Three-index conditions on a few orbitals: difluorodiazirine (CF₂N₂), (10e, 10o)

The model geometry is C2v, with these bond lengths in Å: each C–F 1.33; each C–N 1.41; N1–N2 1.24. Angle: F1–C–N1 121°. Dihedral: F1–C–N1–N2 about 107°. H is the Coulomb Hamiltonian of 10 electrons in the 10 natural orbitals of a ¹A₁ CASSCF/def2-SVP solution, with 14 inner orbitals (7 a₁, 1 a₂, 3 b₁, 3 b₂) kept full. This finite model is defined by its integrals in double precision, and its lower bounds say nothing about the continuum.

Orbitals (C2v labels; main atomic weights):
1 (a₁): σ(C–F); F 2p 53%, C 2s 31%
2 (b₂): σ(C–F); F 2p 70%, C 2p 26%
3 (a₁): σ(C–N); N 2p 53%, C 2p 26%
4 (b₁): σ(C–N); N 2p 53%, C 2p 44%
5 (b₂): mixed; N 2p 93%
6 (a₂): mixed; N 2p 99%
7 (b₁): σ*(C–N); N 2p 45%, C 2p 44%
8 (a₁): σ*(C–F, C–N); C 2s 58%, N 2p 16%
9 (b₂): σ*(C–F); C 2p 57%, F 2p 21%, non-valence 10%
10 (a₁): σ*(C–F, C–N); C 2p 52%, F 2p 13%, non-valence 13%

The determinant Φ with occupations |2222200000⟩ lies at −345.2613 hartree. E is H's lowest singlet eigenvalue, in millihartree (mEh) from there, and −E will be called the correlation energy. On which orbitals must T1 and T2′ be imposed to mend the DQG lower bound?

Energy bounds are rounded outwards (lower ones down, upper ones up). The gaps and percentages that follow come from the printed numbers.

⟨H⟩ is linear in the one- and two-electron density matrices (the moments), so its minimum under conditions that every state obeys is a lower bound, here certified in interval arithmetic. The minimizing moments are called the optimum. With annihilators a, occupations n = a†a and their total N, ⟨B†B⟩ ≥ 0 for any linear combination B of monomials aa (D), a†a† (Q) or a†a (G). For aaa (T1) or a†aa (T2), the three-electron terms cancel in ⟨B†B + BB†⟩ ≥ 0. T2′ is ⟨B†B + CC†⟩ ≥ 0, where C is of type a†aa and B adds single annihilators to it. The moments are spin-invariant, and obey the sum rules ⟨X(N − 10)⟩ = ⟨XS_z⟩ = 0 for X = 1 or a†a.

Full CI (4,960 ¹A₁ functions) gives a state Ψ with the leading weights |2222200000⟩ 0.905, |2222020000⟩ 0.035, |2220202000⟩ 0.0094, |2212111000⟩ 0.0048, |1122200110⟩ 0.0047, |2211201100⟩ 0.0045 and occupations 1.981, 1.977, 1.974, 1.958, 1.914, 0.084, 0.041, 0.032, 0.021, 0.019. Ψ proves E ≤ −159.640 and is numerically exact, so a lower bound's gap to that is its own slack. DQG gives E ≥ −184.5 in 0.6 s, a gap of 24.86 mEh, or 16% of the correlation energy.

Restricted to k orbitals, T1 and T2′ are matrices with one row for each operator, or k(2k² − k + 1) spin-adapted rows. The DQG optimum, with (uncertified) occupations 1.974, 1.974, 1.970, 1.946, 1.908, 0.093, 0.051, 0.036, 0.024, 0.024, violates them by over 10⁻⁵ on 4 of the 45 pairs, 67 of the 120 triples and 191 of the 210 quadruples of orbitals. An eigenvalue is the least value of a condition's mean square over B with coefficients of norm 1. Each line below adds the conditions on one of the most violated sets to DQG, or on all sets of a size at once, as separate matrices.
orbitals | rows | lowest eigenvalue | E ≥ | DQG gap closed
{3,6} | 14 | −0.0030 | −184.5 | 0%
{1,3} | 14 | −0.0016 | −184.5 | 0%
{1,3,6} | 48 | −0.0051 | −184.4 | 0.4%
{5,6,9} | 48 | −0.0050 | −184.3 | 0.8%
{1,2,7} | 48 | −0.0044 | −184.4 | 0.4%
{4,5,6,9} | 116 | −0.0090 | −184.0 | 2.0%
{1,4,7,8} | 116 | −0.0085 | −183.8 | 2.8%
{1,3,8,10} | 116 | −0.0083 | −183.6 | 3.6%
{1,2,8,9} | 116 | −0.0070 | −183.8 | 2.8%
all pairs | 630 | – | −184.5 | 0%
all triples | 5760 | – | −183.5 | 4.0%

Now grow the best of those quadruples, 1 [σ(C–F)], 3 [σ(C–N)] and 8, 10 [σ*(C–F, C–N)], by adding each time the orbital that exposes the lowest eigenvalue. The DQG optimum violates T1 on the set. Take B₁ = a₃↑a₁↓a₁↑, B₂ = a₁₀↓a₁₀↑a₃↑, B₃ = a₁₀↑a₈↓a₁↑ and B₄ = a₈↓a₈↑a₃↑ (braces are anticommutators).
rounded mean of | Ψ | DQG
{B₁†, B₁} = n₁↑n₁↓n₃↑ + (1−n₁↑)(1−n₁↓)(1−n₃↑) = 1 − n₁↑ − n₁↓ − n₃↑ + n₁↑n₁↓ + n₁↑n₃↑ + n₁↓n₃↑ | 0.9724 | 0.9827
{B₂†, B₂} = n₃↑n₁₀↑n₁₀↓ + (1−n₃↑)(1−n₁₀↑)(1−n₁₀↓) | 0.0086 | 0.0077
{B₃†, B₃} = n₁↑n₈↓n₁₀↑ + (1−n₁↑)(1−n₈↓)(1−n₁₀↑) | 0.0069 | 0.0057
{B₄†, B₄} = n₃↑n₈↑n₈↓ + (1−n₃↑)(1−n₈↑)(1−n₈↓) | 0.0113 | 0.0045
{B₁†, B₂} = [n₃↑ + (1−n₃↑)]a†₁↑a†₁↓a₁₀↓a₁₀↑ = a†₁↑a†₁↓a₁₀↓a₁₀↑ | −0.0197 | −0.0621
{B₁†, B₃} = [n₁↑ + (1−n₁↑)]a†₁↓a†₃↑a₁₀↑a₈↓ = a†₁↓a†₃↑a₁₀↑a₈↓ | −0.0265 | −0.0411
{B₁†, B₄} = [n₃↑ + (1−n₃↑)]a†₁↑a†₁↓a₈↓a₈↑ = a†₁↑a†₁↓a₈↓a₈↑ | −0.0341 | −0.0030
{B₂†, B₃} = −[n₁₀↑ + (1−n₁₀↑)]a†₃↑a†₁₀↓a₈↓a₁↑ = −a†₃↑a†₁₀↓a₈↓a₁↑ | 0.0017 | 0.0022
{B₂†, B₄} = [n₃↑ + (1−n₃↑)]a†₁₀↑a†₁₀↓a₈↓a₈↑ = a†₁₀↑a†₁₀↓a₈↓a₈↑ | 0.0028 | 0.0032
{B₃†, B₄} = −[n₈↓ + (1−n₈↓)]a†₁↑a†₁₀↑a₈↑a₃↑ = −a†₁↑a†₁₀↑a₈↑a₃↑ | 0.0040 | 0.0044
For B = B₁ + 7B₂ + 9B₃ − 10B₄, the last column gives ⟨B†B + BB†⟩ = 0.9827 + 49×0.0077 + 81×0.0057 + 100×0.0045 − 14×0.0621 − 18×0.0411 + 20×0.0030 + 126×0.0022 − 140×0.0032 − 180×0.0044 = −0.2403, against 2.1141 in Ψ.
The DQG optimum violates T2′ on the set. Take B₁ = a†₈↓a₃↑a₁↑, B₂ = a†₁↓a₈↑a₃↑ and B₃ = a†₁↓a₁₀↑a₁↑.
rounded mean of | Ψ | DQG
{B₁†, B₁} = n₁↑n₃↑(1−n₈↓) + (1−n₁↑)(1−n₃↑)n₈↓ = n₈↓ + n₁↑n₃↑ − n₁↑n₈↓ − n₃↑n₈↓ | 0.96787 | 0.97684
{B₂†, B₂} = (1−n₁↓)n₃↑n₈↑ + n₁↓(1−n₃↑)(1−n₈↑) | 0.01125 | 0.00590
{B₃†, B₃} = n₁↑(1−n₁↓)n₁₀↑ + (1−n₁↑)n₁↓(1−n₁₀↑) | 0.00677 | 0.00401
{B₁†, B₂} = [n₃↑ + (1−n₃↑)]a†₁↑a†₁↓a₈↓a₈↑ = a†₁↑a†₁↓a₈↓a₈↑ | −0.03410 | −0.00298
{B₁†, B₃} = −[n₁↑ + (1−n₁↑)]a†₁↓a†₃↑a₁₀↑a₈↓ = −a†₁↓a†₃↑a₁₀↑a₈↓ | 0.02651 | 0.04114
{B₂†, B₃} = [(1−n₁↓) + n₁↓]a†₃↑a†₈↑a₁₀↑a₁↑ = a†₃↑a†₈↑a₁₀↑a₁↑ | −0.00399 | −0.00436
For B = B₁ − 12B₂ − 18B₃, the last column gives ⟨B†B + BB†⟩ = 0.97684 + 144×0.00590 + 324×0.00401 + 24×0.00298 − 36×0.04114 − 432×0.00436 = −0.16736, against 2.92171 in Ψ. With 116 rows on {1,3,8,10} (0.6 s), E ≥ −183.6: 3.6% of the DQG gap is closed.

Adding orbital 2, 4, 5, 6, 7 or 9 would expose an eigenvalue of −0.0039, −0.0027, −0.0050, −0.0046, −0.0018 or −0.0035, so 5 [mixed] is next. The previous optimum violates T2′ on the enlarged set. Take B₁ = a†₅↑a₁₀↑a₁↑ and B₂ = a†₅↑a₈↑a₁↑.
rounded mean of | Ψ | optimum
{B₁†, B₁} = n₁↑(1−n₅↑)n₁₀↑ + (1−n₁↑)n₅↑(1−n₁₀↑) = n₅↑ − n₁↑n₅↑ + n₁↑n₁₀↑ − n₅↑n₁₀↑ | 0.0082 | 0.0036
{B₂†, B₂} = n₁↑(1−n₅↑)n₈↑ + (1−n₁↑)n₅↑(1−n₈↑) | 0.0056 | 0.0024
{B₁†, B₂} = [n₁↑(1−n₅↑) − (1−n₁↑)n₅↑]a†₁₀↑a₈↑ = (n₁↑ − n₅↑)a†₁₀↑a₈↑ | 0.0023 | 0.0038
In the last column the cross term's size exceeds the Cauchy–Schwarz limit √(0.0036×0.0024) = 0.0029. For B = B₁ − B₂, ⟨B†B + BB†⟩ = 0.0036 + 0.0024 − 2×0.0038 = −0.0016, against 0.0092 in Ψ. With 230 rows on {1,3,5,8,10} (0.9 s), E ≥ −183.5: 4.0% of the DQG gap is closed.

Adding orbital 2, 4, 6, 7 or 9 would expose an eigenvalue of −0.0045, −0.0030, −0.0042, −0.0017 or −0.0055, so 9 [σ*(C–F)] is next. The previous optimum violates T1 on the enlarged set. For B = a₉↑a₅↑a₁↓, {B†, B} = n₁↓n₅↑n₉↑ + (1−n₁↓)(1−n₅↑)(1−n₉↑) = 1 − n₁↓ − n₅↑ − n₉↑ + n₁↓n₅↑ + n₁↓n₉↑ + n₅↑n₉↑ has the mean 0.0066 in Ψ, but −0.0006 in that optimum.
The previous optimum violates T2′ on the enlarged set. Take B₁ = a†₁₀↓a₉↑a₅↑ and B₂ = a†₈↓a₉↑a₅↑.
rounded mean of | Ψ | optimum
{B₁†, B₁} = n₅↑n₉↑(1−n₁₀↓) + (1−n₅↑)(1−n₉↑)n₁₀↓ = n₁₀↓ + n₅↑n₉↑ − n₅↑n₁₀↓ − n₉↑n₁₀↓ | 0.0080 | 0.0016
{B₂†, B₂} = n₅↑(1−n₈↓)n₉↑ + (1−n₅↑)n₈↓(1−n₉↑) | 0.0075 | 0.0011
{B₁†, B₂} = −[n₅↑n₉↑ − (1−n₅↑)(1−n₉↑)]a†₈↓a₁₀↓ = (1 − n₅↑ − n₉↑)a†₈↓a₁₀↓ | 0.0027 | 0.0031
In the last column the cross term's size exceeds the Cauchy–Schwarz limit √(0.0016×0.0011) = 0.0013. For B = B₁ − B₂, ⟨B†B + BB†⟩ = 0.0016 + 0.0011 − 2×0.0031 = −0.0035, against 0.0101 in Ψ. With 402 rows on {1,3,5,8,9,10} (1.2 s), E ≥ −181.3: 13% of the DQG gap is closed.

Adding orbital 2, 4, 6 or 7 would expose an eigenvalue of −0.0086, −0.0022, −0.0078 or −0.0018, so 2 [σ(C–F)] is next. The previous optimum violates T1 on the enlarged set. Take B₁ = a₁₀↑a₉↑a₂↑ and B₂ = a₉↑a₈↑a₂↑.
rounded mean of | Ψ | optimum
{B₁†, B₁} = n₂↑n₉↑n₁₀↑ + (1−n₂↑)(1−n₉↑)(1−n₁₀↑) = 1 − n₂↑ − n₉↑ − n₁₀↑ + n₂↑n₉↑ + n₂↑n₁₀↑ + n₉↑n₁₀↑ | 0.0035 | 0.0015
{B₂†, B₂} = n₂↑n₈↑n₉↑ + (1−n₂↑)(1−n₈↑)(1−n₉↑) | 0.0021 | 0.0005
{B₁†, B₂} = −[n₂↑n₉↑ − (1−n₂↑)(1−n₉↑)]a†₁₀↑a₈↑ = (1 − n₂↑ − n₉↑)a†₁₀↑a₈↑ | −0.0025 | −0.0020
In the last column the cross term's size exceeds the Cauchy–Schwarz limit √(0.0015×0.0005) = 0.0009. For B = B₁ + B₂, ⟨B†B + BB†⟩ = 0.0015 + 0.0005 − 2×0.0020 = −0.0020, against 0.0006 in Ψ.
The previous optimum violates T2′ on the enlarged set. Take B₁ = a†₈↓a₂↑a₁↑, B₂ = a†₁↓a₈↑a₂↑, B₃ = a†₁↓a₉↑a₁↑ and B₄ = a†₂↓a₉↑a₂↑.
rounded mean of | Ψ | optimum
{B₁†, B₁} = n₁↑n₂↑(1−n₈↓) + (1−n₁↑)(1−n₂↑)n₈↓ = n₈↓ + n₁↑n₂↑ − n₁↑n₈↓ − n₂↑n₈↓ | 0.9706 | 0.9739
{B₂†, B₂} = (1−n₁↓)n₂↑n₈↑ + n₁↓(1−n₂↑)(1−n₈↑) | 0.0079 | 0.0067
{B₃†, B₃} = n₁↑(1−n₁↓)n₉↑ + (1−n₁↑)n₁↓(1−n₉↑) | 0.0071 | 0.0060
{B₄†, B₄} = n₂↑(1−n₂↓)n₉↑ + (1−n₂↑)n₂↓(1−n₉↑) | 0.0043 | 0.0030
{B₁†, B₂} = [n₂↑ + (1−n₂↑)]a†₁↑a†₁↓a₈↓a₈↑ = a†₁↑a†₁↓a₈↓a₈↑ | −0.0341 | −0.0242
{B₁†, B₃} = −[n₁↑ + (1−n₁↑)]a†₁↓a†₂↑a₉↑a₈↓ = −a†₁↓a†₂↑a₉↑a₈↓ | 0.0389 | 0.0495
{B₁†, B₄} = −[n₂↑ + (1−n₂↑)]a†₁↑a†₂↓a₉↑a₈↓ = −a†₁↑a†₂↓a₉↑a₈↓ | −0.0311 | −0.0373
{B₂†, B₃} = [(1−n₁↓) + n₁↓]a†₂↑a†₈↑a₉↑a₁↑ = a†₂↑a†₈↑a₉↑a₁↑ | −0.0049 | −0.0058
{B₂†, B₄} = −[n₂↑ + (1−n₂↑)]a†₂↓a†₈↑a₉↑a₁↓ = −a†₂↓a†₈↑a₉↑a₁↓ | 0.0036 | 0.0042
{B₃†, B₄} = [n₉↑ + (1−n₉↑)]a†₁↑a†₂↓a₂↑a₁↓ = a†₁↑a†₂↓a₂↑a₁↓ | −0.0033 | −0.0023
For B = B₁ − 11B₂ − 9B₃ + 11B₄, the last column gives ⟨B†B + BB†⟩ = 0.9739 + 121×0.0067 + 81×0.0060 + 121×0.0030 + 22×0.0242 − 18×0.0495 − 22×0.0373 − 198×0.0058 − 242×0.0042 + 198×0.0023 = −0.2550, against 1.1997 in Ψ. With 644 rows on {1,2,3,5,8,9,10} (2.5 s), E ≥ −175.87: 35% of the DQG gap is closed.

Adding orbital 4, 6 or 7 would expose an eigenvalue of −0.0039, −0.0043 or −0.0026, so 6 [mixed] is next. With 968 rows on {1,2,3,5,6,8,9,10} (3.9 s), E ≥ −174.35: 41% of the DQG gap is closed.

Adding orbital 4 or 7 would expose an eigenvalue of −0.0069 or −0.0082, so 7 [σ*(C–N)] is next. With 1,386 rows on {1,2,3,5,6,7,8,9,10} (6.5 s), E ≥ −170.97: 54% of the DQG gap is closed.

Orbital 4 [σ(C–N)] comes last. With 1,910 rows on {1,2,3,4,5,6,7,8,9,10} (13 s), E ≥ −160.485: 97% of the DQG gap is closed, and 0.845 mEh (0.53% of the correlation energy) is left.

So 9 of the 10 orbitals, with 73% of the rows, bring 56% of what all 10 gain.